Both sides of a second-order energy for a well between two plateaus

(a) A particle on the line has H = −d²/dx² + V with V = 2 tanh²x (ħ²/2m = 1). E₀ is its lowest energy. Put t = tanh x ∈ (−1, 1), so that t′ = 1 − t² and V = 2t², which tends to 2 on the left and 2 on the right. Adding εO to V, with O = t³ and small ε > 0, changes E₀ by ε⟨O⟩ − ε²χ to second order. Enclose χ.
(b) A particle on the line has H = −d²/dx² + V with V = 6 tanh²x (ħ²/2m = 1). Put t = tanh x ∈ (−1, 1), so that t′ = 1 − t² and V = 6t², which tends to 6 on the left and 6 on the right. The rest is as in (a).
(c) A particle on the line has H = −d²/dx² + V with V = 12 tanh²x (ħ²/2m = 1). Put t = tanh x ∈ (−1, 1), so that t′ = 1 − t² and V = 12t², which tends to 12 on the left and 12 on the right. The rest is as in (a).

Bounds are rounded outwards (lower ones down, upper ones up). Percentages come from the rounded numbers as printed.

(a) This is the Rosen–Morse problem, with the state φ = sech x and a gap Δ = 1 above it. Averaging over the normalized φ², (n + 2)⟨tⁿ⁺¹⟩ = n⟨tⁿ⁻¹⟩, so ⟨t³⟩ = 0 and ⟨t⁶⟩ = 1/7. Then Q = O − ⟨O⟩ = t³ has the variance ⟨t⁶⟩ = 1/7, and χ = (Qφ, (H − E₀)⁻¹Qφ) ≤ ⟨Q²⟩/Δ = 1/7 < 0.143.

For any g let J = 2⟨gQ⟩ − ⟨g′²⟩, with g′ = dg/dx, and Rφ = Qφ − (H − E₀)gφ. Then ⟨R⟩ = 0 and χ − J = (Rφ, (H − E₀)⁻¹Rφ), so J ≤ χ ≤ J + ⟨R²⟩/Δ.

Take g = 3t/8, so that R = 5t³/2 − 3t/2. With ⟨t²⟩ = 1/3 and ⟨t⁴⟩ = 1/5 as well,
  ⟨gQ⟩ = ⟨3t⁴/8⟩ = 3/40
  ⟨g′²⟩ = ⟨9t⁴/64 − 9t²/32 + 9/64⟩ = 9/320 − 3/32 + 9/64 = 3/40
  ⟨R²⟩ = ⟨25t⁶/4 − 15t⁴/2 + 9t²/4⟩ = 25/28 − 3/2 + 3/4 = 1/7
so χ ≥ 3/20 − 3/40 = 3/40 = 0.075 and χ ≤ 3/40 + 1/7 = 61/280 < 0.218.

Take g = t³/2 + t/4, so that R = 9t⁵ − 10t³ + 2t. With ⟨t⁸⟩ = 1/9 and ⟨t¹⁰⟩ = 1/11 as well,
  ⟨gQ⟩ = ⟨t⁶/2 + t⁴/4⟩ = 1/14 + 1/20 = 17/140
  ⟨g′²⟩ = ⟨9t⁸/4 − 15t⁶/4 + 13t⁴/16 + 5t²/8 + 1/16⟩ = 1/4 − 15/28 + 13/80 + 5/24 + 1/16 = 31/210
  ⟨R²⟩ = ⟨81t¹⁰ − 180t⁸ + 136t⁶ − 40t⁴ + 4t²⟩ = 81/11 − 20 + 136/7 − 8 + 4/3 = 29/231
so χ ≥ 17/70 − 31/210 = 2/21 > 0.095 and χ ≤ 2/21 + 29/231 = 17/77 < 0.221.

So 0.095 ≤ χ ≤ 0.143, a gap of 41% of χ itself. Numerically (uncertified) χ ≈ 0.1167. On the same scale the lower bounds 0.075 and 0.095 miss it by 36% and 19%, and the upper bounds 0.143, 0.218 and 0.221 by 23%, 87% and 89%.

(b) This is the Rosen–Morse problem, with the state φ = sech²x and a gap Δ = 3 above it. Averaging over the normalized φ², (n + 4)⟨tⁿ⁺¹⟩ = n⟨tⁿ⁻¹⟩, so ⟨t³⟩ = 0 and ⟨t⁶⟩ = 1/21. Then Q = O − ⟨O⟩ = t³ has the variance ⟨t⁶⟩ = 1/21, and χ = (Qφ, (H − E₀)⁻¹Qφ) ≤ ⟨Q²⟩/Δ = 1/63 < 0.01588.

Take g = t/8, so that R = 7t³/4 − 3t/4. With ⟨t²⟩ = 1/5 and ⟨t⁴⟩ = 3/35 as well,
  ⟨gQ⟩ = ⟨t⁴/8⟩ = 3/280
  ⟨g′²⟩ = ⟨t⁴/64 − t²/32 + 1/64⟩ = 3/2240 − 1/160 + 1/64 = 3/280
  ⟨R²⟩ = ⟨49t⁶/16 − 21t⁴/8 + 9t²/16⟩ = 7/48 − 9/40 + 9/80 = 1/30
so χ ≥ 3/140 − 3/280 = 3/280 > 0.01071 and χ ≤ 3/280 + 1/90 = 11/504 < 0.02183.

Take g = t³/6 + t/12, so that R = 4t⁵ − 7t³/2 + t/2. With ⟨t⁸⟩ = 1/33 and ⟨t¹⁰⟩ = 3/143 as well,
  ⟨gQ⟩ = ⟨t⁶/6 + t⁴/12⟩ = 1/126 + 1/140 = 19/1260
  ⟨g′²⟩ = ⟨t⁸/4 − 5t⁶/12 + 13t⁴/144 + 5t²/72 + 1/144⟩ = 1/132 − 5/252 + 13/1680 + 1/72 + 1/144 = 113/6930
  ⟨R²⟩ = ⟨16t¹⁰ − 28t⁸ + 65t⁶/4 − 7t⁴/2 + t²/4⟩ = 48/143 − 28/33 + 65/84 − 3/10 + 1/20 = 1/91
so χ ≥ 19/630 − 113/6930 = 16/1155 > 0.01385 and χ ≤ 16/1155 + 1/273 = 263/15015 < 0.01752.

So 0.01385 ≤ χ ≤ 0.01588, a gap of 14% of χ itself. Numerically (uncertified) χ ≈ 0.014881. On the same scale the lower bounds 0.01071 and 0.01385 miss it by 28% and 6.9%, and the upper bounds 0.01588, 0.02183 and 0.01752 by 6.7%, 47% and 18%.

(c) This is the Rosen–Morse problem, with the state φ = sech³x and a gap Δ = 5 above it. Averaging over the normalized φ², (n + 6)⟨tⁿ⁺¹⟩ = n⟨tⁿ⁻¹⟩, so ⟨t³⟩ = 0 and ⟨t⁶⟩ = 5/231. Then Q = O − ⟨O⟩ = t³ has the variance ⟨t⁶⟩ = 5/231, and χ = (Qφ, (H − E₀)⁻¹Qφ) ≤ ⟨Q²⟩/Δ = 1/231 < 0.00433.

Take g = t/20, so that R = 7t³/5 − 2t/5. With ⟨t²⟩ = 1/7 and ⟨t⁴⟩ = 1/21 as well,
  ⟨gQ⟩ = ⟨t⁴/20⟩ = 1/420
  ⟨g′²⟩ = ⟨t⁴/400 − t²/200 + 1/400⟩ = 1/8400 − 1/1400 + 1/400 = 1/525
  ⟨R²⟩ = ⟨49t⁶/25 − 28t⁴/25 + 4t²/25⟩ = 7/165 − 4/75 + 4/175 = 23/1925
so χ ≥ 1/210 − 1/525 = 1/350 > 0.00285 and χ ≤ 1/350 + 23/9625 = 101/19250 < 0.00525.

Take g = t³/12 + t/24, so that R = 5t⁵/2 − 5t³/3 + t/6. With ⟨t⁸⟩ = 5/429 and ⟨t¹⁰⟩ = 1/143 as well,
  ⟨gQ⟩ = ⟨t⁶/12 + t⁴/24⟩ = 5/2772 + 1/504 = 1/264
  ⟨g′²⟩ = ⟨t⁸/16 − 5t⁶/48 + 13t⁴/576 + 5t²/288 + 1/576⟩ = 5/6864 − 25/11088 + 13/12096 + 5/2016 + 1/576 = 37/9828
  ⟨R²⟩ = ⟨25t¹⁰/4 − 25t⁸/3 + 65t⁶/18 − 5t⁴/9 + t²/36⟩ = 25/572 − 125/1287 + 325/4158 − 5/189 + 1/252 = 61/27027
so χ ≥ 1/132 − 37/9828 = 103/27027 > 0.00381 and χ ≤ 103/27027 + 61/135135 = 64/15015 < 0.00427.

So 0.00381 ≤ χ ≤ 0.00427, a gap of 12% of χ itself. Numerically (uncertified) χ ≈ 0.003968. On the same scale the lower bounds 0.00285 and 0.00381 miss it by 28% and 4.0%, and the upper bounds 0.00433, 0.00525 and 0.00427 by 9.1%, 32% and 7.6%.